Lowest level of a polyomino of 19 squares with hard, attractive and free walls

· A B C D ·
E F G H I J
· K L M N ·
O P Q R S ·

In the union of these 19 unit squares, a particle has the energy ∫|∇ψ|² + ∮αψ², so that ∂ψ/∂n + αψ = 0 on the boundary. Here α = 0 (free, or Neumann) along the top of O; α = −1 along the left of E; and α = ∞ (hard, ψ = 0) on every other wall. Bound the lowest eigenvalue λ, in the continuum, and decide its sign. Which shared edges matter most to the lower bound?

Bounds are rounded outwards (lower ones down, upper ones up). Gaps and losses come from the printed numbers.

Along a straight run of squares, the energy per unit probability is at least the lowest level of an interval with the same length and end coefficients.

direction | runs | length | α at the ends | level ≥
along x | ABCD, KLMN | 4 | ∞, ∞ | 0.616
along x | EFGHIJ | 6 | −1, ∞ | −1.000
along x | OPQRS | 5 | ∞, ∞ | 0.394
along y | AFKP, BGLQ, CHMR, DINS | 4 | ∞, ∞ | 0.616
along y | E, J | 1 | ∞, ∞ | 9.869
along y | O | 1 | 0, ∞ | 2.467

No square's two runs are cheaper than F's, so slicing gives λ ≥ −0.384.

From above, try a piecewise bilinear ψ with these corner values:

 ·  0  0  0  0  0  ·
 0  0  5  7  5  0  0
 0  0  7 10  7  0  0
 0  0  5  7  5  0  ·
 0  0  0  0  0  0  ·

Summed over A to S, ∫|∇ψ|² = (100 + 226 + 226 + 100 + 0 + 226 + 76 + 76 + 226 + 0 + 226 + 76 + 76 + 226 + 0 + 100 + 226 + 226 + 100)/6 = 1256/3 and ∫ψ² = (100 + 436 + 436 + 100 + 0 + 436 + 1930 + 1930 + 436 + 0 + 436 + 1930 + 1930 + 436 + 0 + 100 + 436 + 436 + 100)/36 = 2902/9. The integral of ψ² is 0 where α = −1. So λ ≤ 1884/1451 ≤ 1.299.

Hersch's method gives each shared edge its own number p, and adds p∫ψ² over that edge to the energy on one side and −p∫ψ² on the other, which changes nothing in total. Each square then separates into intervals with these Robin coefficients at their ends (α at walls), and λ is at least the lowest square's level. The table gives each interval's two coefficients and its ground state, with rounded constants and coordinates measured within the square, and adds up the exact levels, each rounded down.

square | x ends: ground state | y ends: ground state | level ≥
A | (∞, −0.61): sin(1.04x) | (−0.97, ∞): sin(0.299(1−y)) | 1.082 + 0.089 = 1.171
B | (0.61, 0): cos(0.710(1−x)) | (−0.77, ∞): sin(0.812(1−y)) | 0.503 + 0.659 = 1.162
C | (0, 0.61): cos(0.710x) | (−0.77, ∞): sin(0.812(1−y)) | 0.503 + 0.659 = 1.162
D | (−0.61, ∞): sin(1.04(1−x)) | (−0.97, ∞): sin(0.299(1−y)) | 1.082 + 0.089 = 1.171
E | (−1, −2.91): cosh(2.94x − 0.35) | (∞, ∞): sin(πy) | −8.662 + 9.869 = 1.207
F | (2.91, −0.66): sin(0.433x + 0.15) | (0.21, 0.97): cos(0.987y − 0.21) | 0.187 + 0.973 = 1.160
G | (0.66, 0): cos(0.733(1−x)) | (0.01, 0.77): cos(0.787y − 0.013) | 0.537 + 0.619 = 1.156
H | (0, 0.67): cos(0.737x) | (0.01, 0.77): cos(0.787y − 0.013) | 0.543 + 0.619 = 1.162
I | (−0.67, 2.96): sin(0.416(1−x) + 0.14) | (0.22, 0.97): cos(0.992y − 0.22) | 0.173 + 0.984 = 1.157
J | (−2.96, ∞): sinh(2.94(1−x)) | (∞, ∞): sin(πy) | −8.665 + 9.869 = 1.204
K | (∞, −0.64): sin(1.00x) | (0.49, −0.21): cos(0.402y − 0.88) | 1.005 + 0.161 = 1.166
L | (0.64, 0.02): cos(0.740x − 0.71) | (0.8, −0.01): cos(0.783y − 0.80) | 0.547 + 0.613 = 1.160
M | (−0.02, 0.71): cos(0.739x + 0.027) | (0.8, −0.01): cos(0.783y − 0.80) | 0.545 + 0.613 = 1.158
N | (−0.71, ∞): sin(0.906(1−x)) | (0.8, −0.22): cos(0.581y − 0.94) | 0.821 + 0.337 = 1.158
O | (∞, −1.4): sinh(1.14x) | (∞, 0): sin(πy/2) | −1.301 + 2.467 = 1.166
P | (1.4, −0.69): sinh(0.456x + 0.34) | (∞, −0.49): sin(1.18y) | −0.208 + 1.382 = 1.174
Q | (0.69, 0.02): cos(0.762x − 0.74) | (∞, −0.8): sin(0.759y) | 0.580 + 0.576 = 1.156
R | (−0.02, 0.79): cos(0.771x + 0.026) | (∞, −0.8): sin(0.759y) | 0.595 + 0.576 = 1.171
S | (−0.79, ∞): sin(0.777(1−x)) | (∞, −0.8): sin(0.759y) | 0.604 + 0.576 = 1.180

Hence λ ≥ 1.156, set by G and Q. Subdividing tightens this. Each row below uses the optimal p on its grid for the lower bound, and Rayleigh–Ritz with piecewise biquadratic functions for the upper one. The best trial state's kinetic energy is 1.19. Graded parts grow as 1:3:5:… from both ends.

parts per side | numbers p | functions | lower | upper | gap/kinetic energy | time
1 | 27 | 57 | 1.161 | 1.194 | 2.8% | 8 ms
2 equal | 130 | 267 | 1.168 | 1.190 | 1.8% | 20 ms
4 graded | 564 | 1143 | 1.1790 | 1.1863 | 0.61% | 50 ms
8 graded | 2344 | 4719 | 1.1830 | 1.1856 | 0.22% | 0.2 s
16 graded | 9552 | 19167 | 1.18455 | 1.18536 | 0.068% | 1.4 s

The attraction is too weak to pull λ below zero, which the printed certificate is the first to prove.

The undivided squares give 1.161 with optimal p. Here one edge at a time is held at p = 0, a plain Neumann cut, and the others are re-optimized.

edge | size of its best p | λ ≥ | loss
L–Q | 0.80 | 1.080 | 0.081
M–R | 0.81 | 1.082 | 0.079
B–G | 0.77 | 1.084 | 0.077
C–H | 0.77 | 1.085 | 0.076
E–F | 2.92 | 1.086 | 0.075
I–J | 2.97 | 1.087 | 0.074
M–N | 0.71 | 1.095 | 0.066
F–G | 0.67 | 1.097 | 0.064
H–I | 0.67 | 1.098 | 0.063
K–L | 0.64 | 1.101 | 0.060
A–F | 0.98 | 1.128 | 0.033
D–I | 0.97 | 1.129 | 0.032
N–S | 0.80 | 1.147 | 0.014
R–S | 0.79 | 1.147 | 0.014

No other edge costs more than the last row. The largest p, 2.97 at I–J, isn't the most needed: its two squares hold 4.5% of the best trial state, and those of L–Q hold 20%.